Is there a bond in the 5gσ state of NH⁷⁺?

An electron in ℝ³ has H = −½Δ − 7/r_A − 1/r_B in atomic units, with A and B fixed R apart. In ξ = (r_A+r_B)/R and η = (r_B−r_A)/R, the level that becomes 5g in the united atom, 5gσ, has axial angular momentum m = 0, no node in ξ and 4 nodes in η. With its energy E(R), does W = E + 7/R have a well, or dip under its limit at infinite R?

Bounds are rounded outwards (lower ones down, upper ones up), with the well's depth rounded down and distances after "good to" up. The percentage comes from the printed numbers.

1sσ, 2pσ, 3dσ, 4fσ and 5gσ never cross, so at large R they end at −49/2 (n = 1 on A), −49/8 (n = 2 on A), −49/18 (n = 3 on A), −49/32 (n = 4 on A) and −49/50 (n = 5 on A), 5gσ with parabolic numbers n₁ = 0, n₂ = 4. There W ≈ −49/50 + 6/R − 30/(7R²) − 900/(49R³) (uncertified), which repels at long range through the charges 1 and 6 of the fragments.

With E = −2p²/R², 2r_Ar_B(H−E) is the sum of X = −∂(ξ²−1)∂ + p²(ξ²−1) − 8Rξ on ξ > 1 and Y = −∂(1−η²)∂ + p²(1−η²) − 6Rη on |η| < 1. X's lowest eigenvalue α and Y's fifth β grow with p and cancel at the level, so 5gσ lies above a trial energy exactly when α + β > 0 there. On Laguerre and Legendre series, X and Y are diagonal plus a sum of squares. Dropping the squares beyond a cut gives exact floors under α and β, and zeroing the coefficients beyond it gives ceilings.
An uncertified scan of the curve suggests three distances, and their energies the trial value W = −0.525, where p² = 3.5R + 0.2625R²:
R = 6, p² ≈ 30.450: α ≥ −41.0 and β ≥ 41.9, so α + β ≥ 0.9.
R = 8, p² ≈ 44.800: α ≤ −55.06 and β ≤ 55.04, so α + β ≤ −0.02.
R = 10, p² ≈ 61.250: α ≥ −69.14 and β ≥ 69.22, so α + β ≥ 0.08.
So W is under −0.525 at 8 but above it at 6 and 10, and has a minimum between. Shorter cuts at N Laguerre and L Legendre terms show how many that takes:
N | L | W(6) ≥ | W(8) ≤ | W(10) ≥ | well? | time
2 | 6 | −1.8018 | −0.2505 | −12.0942 | undecided | 9 ms
2 | 8 | −0.7981 | −0.4847 | −4.2840 | undecided | 10 ms
2 | 10 | −0.4939 | −0.5198 | −1.0721 | undecided | 10 ms
2 | 12 | −0.4671 | −0.5254 | −0.5475 | undecided | 10 ms
3 | 14 | −0.4417 | −0.5270 | −0.5216 | yes | 10 ms
3 | 16 | −0.4417 | −0.5270 | −0.5209 | yes | 10 ms

Closer triples narrow it. W(8.2) is at least 0.00035 under W(8) and 7.0×10⁻⁵ under W(8.4). W(8.26) is at least 2.0×10⁻⁶ under W(8.24) and 1.8×10⁻⁶ under W(8.28). W(8.26) is at least 2.6×10⁻⁸ under W(8.258) and 1.2×10⁻⁸ under W(8.262). So a minimum lies within 0.002 of 8.26, where W ≤ −0.5274.

Here are more enclosures along 5gσ. The kinetic energy T, and W's slope, which the virial theorem gives as −(W+T)/R from unrounded values, are uncertified.
R | E | W + 49/50 | T | slope
5 | [−1.641, −1.640] | [0.739, 0.740] | 1.69 | −0.29
6.6 | [−1.5553, −1.5552] | [0.4853, 0.4855] | 0.882 | −0.059
8.2 | [−1.3811, −1.3810] | [0.4525, 0.4527] | 0.532 | −0.00061
10.9 | [−1.1604, −1.1603] | [0.4618, 0.4620] | 0.516 | 0.00016
13 | [−1.0962, −1.0961] | [0.4222, 0.4224] | 0.911 | −0.027
21 | [−1.040, −1.039] | [0.273, 0.275] | 0.964 | −0.012

To cover the gaps between these points, note that the product RE falls as R grows, with slope −T. So a floor under E at R keeps W ≥ −0.535 inwards as far as (RE + 7)/(−0.535):
E(10.9) ≥ −1.161 gives RW ≥ −5.6549, good to 10.57.
E(10.57) ≥ −1.181 gives RW ≥ −5.48317, good to 10.25.
E(10.25) ≥ −1.203 gives RW ≥ −5.33075, good to 9.97.
E(9.97) ≥ −1.224 gives RW ≥ −5.20328, good to 9.73.
E(9.73) ≥ −1.242 gives RW ≥ −5.08466, good to 9.51.
E(9.51) ≥ −1.26 gives RW ≥ −4.9826, good to 9.32.
E(9.32) ≥ −1.276 gives RW ≥ −4.89232, good to 9.15.
E(9.15) ≥ −1.29 gives RW ≥ −4.8035, good to 8.98.
E(8.98) ≥ −1.3052 gives RW ≥ −4.720696, good to 8.83.
E(8.83) ≥ −1.319 gives RW ≥ −4.64677, good to 8.69.
In all, 28 steps reach 0, the shortest 0.11 long at R = 8.32. W ≥ −0.529 takes 69 steps (0.5 s). W ≥ −0.52765 takes 187 steps (1.3 s).

So the least W for R ≤ 10.9 is in [−0.52765, −0.5274], a gap of 2.7% of the depth 0.00922 that comes next. Leaving the well outwards costs at least 0.00922 hartree, as W(10.9) ≥ −0.51818. Its bottom is at least 0.45 above −49/50, so this well is only metastable.